Sturm sequences for nine atoms in a Kerr cavity with seven excitations

A boson a and a spin 9/2 have H = Ua†²a² + δa†a + g(a†S⁻ + aS⁺), with a†a + Sᶻ = 5/2. Enclose the two lowest levels E₀ and E₁ for
  (a) U = −1, δ = −6, g = 1
  (b) U = 1, δ = 4, g = 1
  (c) U = 2, δ = 1, g = 3
  (d) U = 1, δ = 4, g = 3

Bounds are rounded outwards (lower ones down, upper ones up), and square roots are rounded up. Percentages come from the rounded numbers as printed, and are rounded up.

(a) In the states with k photons, for k = 0 to 7, H is tridiagonal, and the squared element from k to k + 1 is cₖ = g²(k + 1)(7 − k)(k + 3). The diagonal is d = (0, −6, −14, −24, −36, −50, −66, −84), and c = (21, 48, 75, 96, 105, 96, 63). With √c ≤ (4.6, 7, 8.7, 9.8, 10.3, 9.8, 8), Gershgorin gives E₀ ≥ −92. Gaussian elimination writes H − E as a sum of squares, weighted by the pivots q₀ = d₀ − E and qₖ₊₁ = dₖ₊₁ − E − cₖ/qₖ. By Sylvester's law of inertia, as many are negative as there are levels below E. They are exact fractions, shown rounded:
E | pivots (rounded) | levels below E
−87.4 | 87.40, 81.16, 72.81, 62.37, 49.86, 35.29, 18.68, 0.03 | 0
−87.3 | 87.30, 81.06, 72.71, 62.27, 49.76, 35.19, 18.57, −0.09 | 1
−68.4 | 68.40, 62.09, 53.63, 43.00, 30.17, 14.92, −4.03, 0.02 | 1
−68.3 | 68.30, 61.99, 53.53, 42.90, 30.06, 14.81, −4.18, −0.64 | 2
So −87.4 < E₀ < −87.3 and −68.4 < E₁ < −68.3. E₁ − E₀ is 19 to within 0.6%.

(b) The diagonal is d = (0, 4, 10, 18, 28, 40, 54, 70), and c = (21, 48, 75, 96, 105, 96, 63). With √c ≤ (4.6, 7, 8.7, 9.8, 10.3, 9.8, 8), Gershgorin gives E₀ ≥ −7.6.
E | pivots (rounded) | levels below E
−4.8 | 4.80, 4.43, 3.95, 3.82, 7.70, 31.17, 55.72, 73.67 | 0
−4.7 | 4.70, 4.23, 3.36, 0.36, −231.96, 45.15, 56.57, 73.59 | 1
1.3 | −1.30, 18.85, 6.15, 4.51, 5.43, 19.36, 47.74, 67.38 | 1
1.4 | −1.40, 17.60, 5.87, 3.83, 1.53, −30.08, 55.79, 67.47 | 2
So −4.8 < E₀ < −4.7 and 1.3 < E₁ < 1.4. E₁ − E₀ is 6.1 to within 1.7%.

(c) The diagonal is d = (0, 1, 6, 15, 28, 45, 66, 91), and c = (189, 432, 675, 864, 945, 864, 567). With √c ≤ (13.8, 20.8, 26, 29.4, 30.8, 29.4, 23.9), Gershgorin gives E₀ ≥ −40.8.
E | pivots (rounded) | levels below E
−32.7 | 32.70, 27.92, 23.23, 18.64, 14.35, 11.83, 25.67, 101.61 | 0
−32.6 | 32.60, 27.80, 23.06, 18.33, 13.47, 7.42, −17.77, 155.51 | 1
−15.1 | 15.10, 3.58, −99.45, 36.89, 19.68, 12.07, 9.55, 46.70 | 1
−15 | 15.00, 3.40, −106.06, 36.36, 19.24, 10.88, 1.62, −243.24 | 2
So −32.7 < E₀ < −32.6 and −15.1 < E₁ < −15. E₁ − E₀ is 17.6 to within 0.6%.

(d) The diagonal is d = (0, 4, 10, 18, 28, 40, 54, 70), and c = (189, 432, 675, 864, 945, 864, 567). With √c ≤ (13.8, 20.8, 26, 29.4, 30.8, 29.4, 23.9), Gershgorin gives E₀ ≥ −37.4.
E | pivots (rounded) | levels below E
−30.1 | 30.10, 27.82, 24.57, 20.63, 16.22, 11.83, 11.09, 48.99 | 0
−30 | 30.00, 27.70, 24.40, 20.34, 15.52, 9.13, −10.66, 153.18 | 1
−14.6 | 14.60, 5.65, −51.80, 45.63, 23.67, 14.67, 9.70, 26.15 | 1
−14.5 | 14.50, 5.47, −54.54, 44.88, 23.25, 13.85, 6.12, −8.22 | 2
So −30.1 < E₀ < −30 and −14.6 < E₁ < −14.5. E₁ − E₀ is 15.5 to within 0.7%.